Glauber dynamics of the Ising ferromagnet in a field on the breathing pyrochlore lattice

Every site of the breathing pyrochlore lattice (each site has 3 up-tetrahedron bonds and 3 down-tetrahedron bonds) has a spin + or −. A configuration's weight has a factor 3/2 per up-tetrahedron bond with equal spins, 4/3 per down-tetrahedron bond with equal spins and 2 per +. At rate 1 each site is redrawn given the rest. Bound the generator's least nonzero decay rate Δ, for all large periodic systems whose sides are multiples of 6 cells.

All bounds and ranges are rounded outwards (lower limits down, upper ones up). The percentage width comes from the printed bounds.

Dobrushin's bound. A one-site difference between two coupled copies heals at rate 1. It spreads to a neighbour no faster than its influence, the total variation by which it changes that neighbour's law. So Δ ≥ 1 − Σ influence. Throughout, outside neighbours are treated as independent, even if shared or adjacent, which only adds cases. A site's law, as one neighbour (the partner) changes, with one row for each value of its odds:
other neighbours | odds +:− without the partner | P(+) if the partner is +, − | influence (decimals rounded up)
up-tetrahedron bond (largest only):
up-tetrahedron ++, down-tetrahedron −−− | 243:128 | 729/985, 81/145 | 0.1815
up-tetrahedron +−, down-tetrahedron ++− | 8:3 | 4/5, 16/25 | 4/25
up-tetrahedron +−, down-tetrahedron +−− | 3:2 | 9/13, 1/2 | 5/26
up-tetrahedron +−, down-tetrahedron −−− | 27:32 | 81/145, 9/25 | 144/725
up-tetrahedron −−, down-tetrahedron +++ | 512:243 | 256/337, 1024/1753 | 0.1756
up-tetrahedron −−, down-tetrahedron ++− | 32:27 | 16/25, 64/145 | 144/725
up-tetrahedron −−, down-tetrahedron +−− | 2:3 | 1/2, 4/13 | 5/26
up-tetrahedron −−, down-tetrahedron −−− | 3:8 | 9/25, 1/5 | 4/25
down-tetrahedron bond (largest only):
up-tetrahedron ++−, down-tetrahedron +− | 3:1 | 4/5, 9/13 | 7/65
up-tetrahedron ++−, down-tetrahedron −− | 27:16 | 9/13, 81/145 | 252/1885
up-tetrahedron +−−, down-tetrahedron ++ | 64:27 | 256/337, 16/25 | 1008/8425
up-tetrahedron +−−, down-tetrahedron +− | 4:3 | 16/25, 1/2 | 7/50
up-tetrahedron +−−, down-tetrahedron −− | 3:4 | 1/2, 9/25 | 7/50
up-tetrahedron −−−, down-tetrahedron ++ | 256:243 | 1024/1753, 64/145 | 0.1428
up-tetrahedron −−−, down-tetrahedron +− | 16:27 | 64/145, 4/13 | 252/1885
up-tetrahedron −−−, down-tetrahedron −− | 1:3 | 4/13, 1/5 | 7/65
With the largest influences rounded up, 1 − (3·144/725 + 3·0.1428) is about −0.024, so it fails.

Pairs. Minus the generator is a sum H of projectors hₓ = 1 − (conditional average over site x), which commute unless adjacent, so H² ≥ H + Σ{h,h′} over bonds. Also {h,h′} ≥ −c(h + h′), with c the two sites' maximal correlation given the rest. The largest distinct values:
bond | their odds without each other | joint weights | c²
up-tetrahedron | 27:32, 27:32 | [[729,576], [576,1024]] | 414720²/(1305·1600·1305·1600) = 20736/525625
down-tetrahedron | 256:243, 256:243 | [[65536,46656], [46656,59049]] | 0.02038
So the largest c on each bond equals the largest influence, and this gains nothing on Dobrushin.

The coefficient of h may depend on the other sites, which h leaves alone. An exact check shows {h,h′} + ah + a′h′ ≥ 0 with these a, listed by the site's odds without its partner, for partner +, −:
up-tetrahedron bond: 32:3 → 0.174, 0.003; 243:128 → 0.242, 0.095; 128:27 → 0.212, 0.03; 512:243 → 0.277, 0.065; 32:27 → 0.298, 0.103; 6:1 → 0.228, 0.014; 27:8 → 0.233, 0.043; 8:3 → 0.259, 0.052; 27:32 → 0.283, 0.154; 3:2 → 0.275, 0.095; 3:8 → 0.292, 0.217; 2:3 → 0.301, 0.157
down-tetrahedron bond: 12:1 → 0.11, −0.001; 27:4 → 0.086, 0.021; 243:64 → 0.113, 0.043; 16:3 → 0.143, 0.016; 27:16 → 0.184, 0.065; 64:27 → 0.172, 0.046; 256:243 → 0.22, 0.073; 16:27 → 0.237, 0.077; 3:1 → 0.152, 0.039; 4:3 → 0.204, 0.069; 3:4 → 0.226, 0.085; 1:3 → 0.229, 0.068
Over its bonds, a site's a add up, for example, to 0.014 + 2·0.259 + 0.016 + 2·0.152 = 0.852 amid up-tetrahedron ++−, down-tetrahedron ++−; 0.043 + 2·0.275 + 0.184 + 2·0.039 = 0.855 amid up-tetrahedron ++−, down-tetrahedron +−−; 0.095 + 2·0.283 + 3·0.065 = 0.856 amid up-tetrahedron ++−, down-tetrahedron −−−; 0.298 + 2·0.052 + 0.046 + 2·0.204 = 0.856 amid up-tetrahedron +−−, down-tetrahedron ++−; 2·0.095 + 0.301 + 2·0.069 + 0.226 = 0.855 amid up-tetrahedron +−−, down-tetrahedron +−−; 2·0.154 + 0.292 + 3·0.085 = 0.855 amid up-tetrahedron +−−, down-tetrahedron −−−; 3·0.103 + 0.073 + 2·0.237 = 0.856 amid up-tetrahedron −−−, down-tetrahedron ++−. The largest possible sum is 0.856, so Δ ≥ 0.144.

Clusters. A semidefinite program shares the products in H² among the bonds and the connected sets of k sites, so that each set's Σb{h,h′} + Σah is ≥ 0 for every boundary. Then Δ ≥ 1 − Σa, summed over the sets that contain a site.
k | shapes | boundary cases | Δ ≥ (each a constant) | Δ ≥ (each a depends on the neighbours) | unknowns in the latter | seconds
2 | 2 | 156 | fails (≈ −0.024) | 0.148 | 48 | 0.1
3 | 3 | 1692 | 0.00305 | 0.197 | 185 | 4
Without the positive products of non-neighbours, k = 3 gives 0.191.

Upper bound. Δ ≤ ⟨H²⟩/⟨H⟩ for any test function. Take Σεₓuₓ, with u = 1, −1 on +, − and ε of one sign. With dₓ = hₓuₓ, the ratio is 1 + 2Σ_bonds Re(ε*ε′)⟨dd′⟩/Σ_sites |ε|²⟨d²⟩. Each average lies between its extremes over all boundary conditions of a surrounding patch:
patch | ⟨d²⟩ | ⟨dd′⟩ up-tetrahedron | ⟨dd′⟩ down-tetrahedron | Δ ≤
10 sites (0.03 s) | 0.307 to 0.765 | −0.13 to −0.027 | −0.0865 to −0.017 | 0.828
14 sites (0.05 s) | 0.312 to 0.733 | −0.121 to −0.027 | −0.0824 to −0.0173 | 0.819
20 sites (0.7 s) | 0.319 to 0.651 | −0.106 to −0.028 | −0.0748 to −0.0176 | 0.790
Per cell, the last is 1 + (−12·0.028 − 12·0.0176)/(4·0.651). So 0.197 ≤ Δ ≤ 0.790, a width of 75% of the upper bound.